Handy–Bessis bounds for a linear rotor in the potential −4 cos θ − 4 cos²θ + cos⁴θ, with M = 0

A linear rigid rotor at an angle θ to a field has H = J² + V, with V = −4 cos θ − 4 cos²θ + cos⁴θ, in units of its rotational constant. Its angular momentum about the field is M = 0, and J is not truncated. Bound the lowest level of this sector, E₀.

Bounds, including derived ones, are rounded outwards (lower ones down, upper ones up). Widths and widening factors come from the printed numbers.

Let z = cos θ, with a prime for d/dz. The lowest state has no node, so μₜ = ∫zᵗψ dz are the moments of a positive measure. For a test function h, (H − E)h = R with
  R = (z² − 1)h″ + 2zh′ + (z⁴ − 4z² − 4z − E)h.
At E = E₀, ∫Rψ dz = 0. Taking h = zᵗ gives
  μₜ₊₄ − 4μₜ₊₂ − 4μₜ₊₁ + [t(t + 1) − E]μₜ − t(t − 1)μₜ₋₂ = 0
With μ₀ = 1, in terms of E, μ₁, μ₂ and μ₃,
  μ₄ = E + 4μ₁ + 4μ₂
  μ₅ = −2μ₁ + Eμ₁ + 4μ₂ + 4μ₃
  μ₆ = 2 + 4E + 16μ₁ + 10μ₂ + Eμ₂ + 4μ₃
  μ₇ = 4E + 14μ₁ + 4Eμ₁ + 32μ₂ + 4μ₃ + Eμ₃

Their Hankel matrix must be positive, also when weighted by 1 − z². For instance,
  μ₂μ₄ − μ₃² = Eμ₂ + 4μ₁μ₂ + 4μ₂² − μ₃² ≥ 0
  μ₄μ₆ − μ₅² = 2E + 4E² + 8μ₁ + 32Eμ₁ + 8μ₂ + 26Eμ₂ + E²μ₂ + 4Eμ₃ + 60μ₁² + 4Eμ₁² − E²μ₁² + 120μ₁μ₂ − 4Eμ₁μ₂ + 32μ₁μ₃ − 8Eμ₁μ₃ + 24μ₂² + 4Eμ₂² − 16μ₂μ₃ − 16μ₃² ≥ 0
Where that fails, some h has R > 0, which the integral above forbids at E₀. At E = −4.6,
  h = z² + 0.6
  h′ = 2z
  h″ = 2
  R = z⁶ − 3.4z⁴ − 4z³ + 8.2z² − 2.4z + 0.76
R is positive for −1 < z < 1. As h > 0 too, the local energy E + R/h exceeds E, and E₀ > −4.6 (Barta).
At E = −3.57,
  h = z⁴ + 2z³ + 3.3z² + 3.4z + 1.95
  h′ = 4z³ + 6z² + 6.6z + 3.4
  h″ = 12z² + 12z + 6.6
  R = z⁸ + 2z⁷ − 0.7z⁶ − 8.6z⁵ + 4.32z⁴ + 4.34z³ − 1.819z² − 0.862z + 0.3615
R is positive for −1 < z < 1, with minimum 0.022 at z ≈ 0.446. Also h > 0, so E₀ > −3.57.
At E = −1,
  h = −z² − 3z − 1
  h′ = −2z − 3
  h″ = −2
  R = −z⁶ − 3z⁵ + 3z⁴ + 16z³ + 9z² − 5z + 1
R is positive for −1 < z < 1, with minimum 0.49 at z ≈ 0.184. Here h changes sign at z ≈ −0.382. Kept only where h < 0, so that hR < 0, the test function is a trial state of energy below E, so E₀ < −1.
At E = −3.51,
  h = −z⁴ − 2.3z³ − 3.2z² − 3.8z − 1.8
  h′ = −4z³ − 6.9z² − 6.4z − 3.8
  h″ = −12z² − 13.8z − 6.4
  R = −z⁸ − 2.3z⁷ + 0.8z⁶ + 9.4z⁵ − 3.31z⁴ − 7.673z³ + 3.968z² + 0.062z + 0.082
R is positive for −1 < z < 1, with minimum 0.024 at z ≈ 0.834. Here h changes sign at z ≈ −0.841, so E₀ < −3.51.
The table has the best bounds found as more moments are used, each with an exactly checked h. Diagonalization guides the search for E. The interval's width is relative to the first excitation energy in this sector, E₁ − E₀ ≈ 4.92.

moments up to | matrix size | E₀ | width | seconds
z⁴ | 3 | [−7.1, 1.1] | 1.7 | 0.03
z⁶ | 4 | [−4.4, −2.0] | 0.49 | 0.03
z⁸ | 5 | [−3.561, −3.520] | 0.0083 | 0.04
z¹⁰ | 6 | [−3.5478, −3.5405] | 0.0015 | 0.04
z¹² | 7 | [−3.54437, −3.54416] | 4.3×10⁻⁵ | 0.05
z¹⁴ | 8 | [−3.5442652, −3.5442597] | 1.1×10⁻⁶ | 0.06
z¹⁶ | 9 | [−3.54426246, −3.54426227] | 3.9×10⁻⁸ | 0.08

With moments up to z⁸: leaving out the matrix weighted by 1 − z² widens the interval to [−3.561, −2.8], by a factor of 19.

Perturbation theory about the free rotor multiplies its lowest state by 1 + h₁ + h₂ + …, with
  h₁ = (120z + 34z² − 3z⁴)/60
  h₂ = (806400z + 1063424z² + 554400z³ + 68172z⁴ − 55440z⁵ − 13100z⁶ + 525z⁸)/756000
Its partial sums, of the terms as rounded, compare with the best bounds on E₀ as follows.

order | energy term | sum | (sum − nearer bound)/(E₁ − E₀)
0 and 1 | −17/15 ≈ −1.133 | −1.133 | 0.49
2 | ≈ −2.813 | −3.946 | −0.082
3 | ≈ −1.875 | −5.821 | −0.46
4 | ≈ 1.857 | −3.964 | −0.085
5 | ≈ 5.292 | 1.328 | 0.99
6 | ≈ 0.133 | 1.461 | 1.0

Let E* be the lowest level for M = 1. With test functions (1 − z²)^(1/2) h,
  R = (z² − 1)h″ + 4zh′ + (z⁴ − 4z² − 4z + 2 − E)h
  μₜ₊₄ − 4μₜ₊₂ − 4μₜ₊₁ + [(t + 1)(t + 2) − E]μₜ − t(t − 1)μₜ₋₂ = 0
  μ₄ = −2 + E + 4μ₁ + 4μ₂
  μ₅ = −6μ₁ + Eμ₁ + 4μ₂ + 4μ₃
  μ₆ = −6 + 4E + 16μ₁ + 4μ₂ + Eμ₂ + 4μ₃
At E = 0.253,
  h = z⁴ + 3z³ + 6.1z² + 7.97z + 7.02
  h′ = 4z³ + 9z² + 12.2z + 7.97
  h″ = 12z² + 18z + 12.2
  R = z⁸ + 3z⁷ + 2.1z⁶ − 8.03z⁵ + 0.367z⁴ + 2.961z³ − 0.3033z² − 0.27641z + 0.06394
R is positive for −1 < z < 1, with minimum 0.016 at z ≈ 0.244. Also h > 0, so E* > 0.253.
At E = 0.28,
  h = −z⁴ − 3.6z³ − 6.9z² − 9.3z − 7.99
  h′ = −4z³ − 10.8z² − 13.8z − 9.3
  h″ = −12z² − 21.6z − 13.8
  R = −z⁸ − 3.6z⁷ − 2.9z⁶ + 9.1z⁵ + 4.29z⁴ − 6.192z³ + 0.292z² + 0.364z + 0.0572
R is positive for −1 < z < 1, with minimum 0.013 at z ≈ 0.500. Here h < 0, so the local energy E + R/h is below E, and E* < 0.28.
Moments up to z¹⁶ put E* in [0.26215454, 0.26215462], and E* − E₀ in [3.80641681, 3.80641708].